A strict-correlation bound on the ground state of two electrons hopping on 6 sites of a simple cubic lattice

A finite lattice model has two spin-polarized electrons, at most one per site. The sites are A (0,0,0), B (0,1,0), C (1,1,0), D (0,2,0), E (0,1,1), F (0,2,1). The screened pair energy 120 exp(−r/2)/r is rounded to w = 73, 42, 29, 22, 18 at squared distances r² = 1, 2, 3, 4, 5. An attraction −w to each of A and D (−100 on the site itself) gives the rounded site energies v = A −122, B −146, C −84, D −122, E −84, F −91. With n_i counting the particles on site i, the Hamiltonian is Ĥ = T + Σ v_i n_i + W, where W is the total repulsion and T hops with amplitude −t = −8 along the bonds AB, BC, BD, BE, DF, EF. E₀ is its lowest eigenvalue.

Bounds are rounded outwards (lower ones down, upper ones up). Gaps come from the printed numbers.

The pair energies are
   B  C  D  E  F
A 73 42 22 42 18
B    73 73 73 42
C       42 42 29
D          42 73
E             73

Upper bounds. Without hopping, the best configuration (list of occupied sites) is AD, with repulsion 22 and site energy −244, so E₀ ≤ −222. A trial vector from diagonalizing 15 states gives E₀ ≤ −228.73, with ⟨n⟩ = A 0.91, B 0.14, C 0.002, D 0.86, E 0.01, F 0.09 (rounding makes them total 2.01). Gaps are relative to the 6.73 that hopping gains.

Lower bounds. For any potential u, Ĥ = (T + Σ (v_i + u_i) n_i) + (W − Σ u_i n_i). The first part describes free fermions, and is at least the sum of its lowest filled levels, which are rounded down here. The second is classical, and is at least its minimum over the 15 configurations.
1. Take u = 0. The filled levels sum to −152.27 − 123.21 = −275.48. The classical minimum is 18, at AF. So E₀ ≥ −257.48 (gap 427%).
2. Take u = −v, which leaves bare hopping. The filled levels sum to −18.31 − 7.00 = −25.31. The classical minimum is 22 − 244 = −222, at AD. So E₀ ≥ −247.31 (gap 276%).
3. Take the mean field of the trial occupations, Σ_{j≠i} w_ij ⟨n_j⟩, rounded and shifted: u = (0, 103, 57, 6, 60, 55). The filled levels sum to −122.94 − 117.54 = −240.48. The classical minimum is 42 − 158 = −116, at BF. So E₀ ≥ −356.48 (gap 1898%).
4. Maximize over u, which is Kohn–Sham theory with the strictly correlated functional, and round: u = (31, 69, 31, 18, 31, 0). The filled levels sum to −110.17 − 94.54 = −204.71. The classical minimum is 73 − 100 = −27, at AB (tied with AD, BC, BE and BF). So E₀ ≥ −231.71 (gap 44%).

Before u is rounded, mixtures of the free ground states and of the classical minima share one density, A 0.78, B 0.23, C 0.01, D 0.77, E 0.01, F 0.21 (uncertified; rounding makes them total 2.01). The determinant of the filled levels is itself a trial state, with energy at most −225.8. The gap of 2.98 has two sources: the trial vector lies 1.09 above step 4's sum of levels and 1.89 above its classical minimum. Seven of the vector's likeliest configurations are
configuration | repulsion W | Σu | W − Σu above its minimum | probability
AD | 22 | 49 | 0 | 0.788
BD | 73 | 87 | 13 | 0.066
AF | 18 | 31 | 14 | 0.066
AB | 73 | 100 | 0 | 0.054
BF | 42 | 69 | 0 | 0.018
AE | 42 | 62 | 7 | 0.0040
CD | 42 | 49 | 20 | 0.0012

Changing the hopping, with u optimized anew and each gap relative to that hopping's gain:
t | E₀ ≥, with u = 0 | E₀ ≥, best u | E₀ ≤ | gap
2 | −250.6 | −222.729 | −222.443 | 65%
5 | −253.2 | −226.22 | −224.72 | 55%
8 | −257.5 | −231.71 | −228.73 | 44%
15 | −271.6 | −248.36 | −242.84 | 26%
50 | −369.5 | −350.08 | −341.60 | 7.1%
200 | −838.1 | −819.15 | −809.89 | 1.6%